Local energies of the spin-(½, 3/2) XX bond-alternating chain

Each cell n ∈ ℤ has spins aₙ and bₙ of lengths ½ and 3/2 (ħ = 1), and

H = Σₙ [−(aˣₙbˣₙ + aʸₙbʸₙ) + 0.5 (bˣₙaˣₙ₊₁ + bʸₙaʸₙ₊₁)].

Bound the ground-state energy per cell, e, by Barta's inequality with Jastrow functions.

Bounds are rounded outwards (lower ones down, upper ones and ⟨H⟩ up). Gaps come from the printed bounds.

Turning a₁, b₁, a₃, b₃, … by π about z leaves no positive off-diagonal element. The ground state is then nonnegative, so for any ψ > 0, e is an average of the local energy Hψ/ψ per cell over configurations, and at least its minimum. For spins of length s and z component m, put ψ = φ Π √binomial(2s, s + m). A step from m to m ± 1 then contributes s ∓ m in place of a square root. A pattern lists the sites in the order a₁, b₁, a₂, … and repeats. Single and double arrows are m = ±½ and ±3/2.

For φ = 1 the local energy is 0 on ↑⇑, −0.75 on ↑↑, −1.5 on ↑↓, −2.25 on ↑⇓ and −1.875 on ↑↓↑⇓, and a search of all patterns finds nothing lower than −2.25.

For φ = Πₙ u^((bᶻₙ)²), lowering aᶻₙ and raising bᶻₙ multiplies φ by u^(2bᶻₙ + 1); lowering bᶻₙ and raising aᶻₙ₊₁, by u^(−2bᶻₙ + 1) (with the values before the move).

pattern | local energy | at u = 5/4
↑⇑ | 0 | 0.0000
↑↑ | −0.75u² | −1.1719
↑↓ | −1.5 | −1.5000
↑⇓ | −2.25u⁻² | −1.4400
↑↓↑⇓ | −0.75 − 1.125u⁻² | −1.4700

Each piece of the local energy depends on at most two consecutive spins, so a configuration is a path through overlapping words, and the lowest is a cycle. The table shows a few, including the lowest from a search of them all, the pattern ↑↓, so e ≥ −1.5.

A matrix-product state of bond dimension 32 gives e ≤ −1.267. Each row below optimizes one factor for every product of z components of its type and of even degree. Distances count places in the order above. The factors printed above were simplified, so a row of the same type can do better. A gap is the distance to −1.267 as a fraction of |e| ≈ 1.267.

products | factors | e ≥ | gap | some lowest patterns | ⟨H⟩ in ψ | time
one site | 1 | −1.5 | 18% | ↑↓, ↓⇑, ↓↑ | −1.071 | 0.01 s
pairs, distance ≤ 1 | 3 | −1.359 | 7.3% | ↑↓, ↓↑, ↑↑↓↓ | −1.180 | 0.02 s
pairs, distance ≤ 2 | 5 | −1.317 | 3.9% | ↑↓, ↓↑, ↑⇑↓⇓ | −1.221 | 0.03 s
pairs, distance ≤ 3 | 7 | −1.299 | 2.5% | ↑↓↓↑ | −1.244 | 0.1 s
pairs, distance ≤ 4 | 9 | −1.295 | 2.2% | ↓↑, ↑↑↓↓, ↑⇑↓⇑↓⇓ | not computed | 0.7 s
degree ≤ 4, distance ≤ 2 | 13 | −1.314 | 3.7% | ↓↑, ↑⇑↓⇓, ↑↑↓↓ | −1.231 | 0.6 s
degree ≤ 4, distance ≤ 3 | 25 | −1.294 | 2.1% | ↑↓, ↓↑, ↑↓↓↑ | −1.250 | 2 s

So local energies and that state give −1.294 ≤ e ≤ −1.267. The lower bound comes from the optimized factors of the row “degree ≤ 4, distance ≤ 3”, by a separate certificate that is not printed. For comparison, locally translation-invariant density matrices on six spins give e ≥ −1.288 (0.5 s), a gap of 0.021, which is 1.3 times narrower than the 0.027 of local energies. Altogether, with those density matrices, −1.288 ≤ e ≤ −1.267.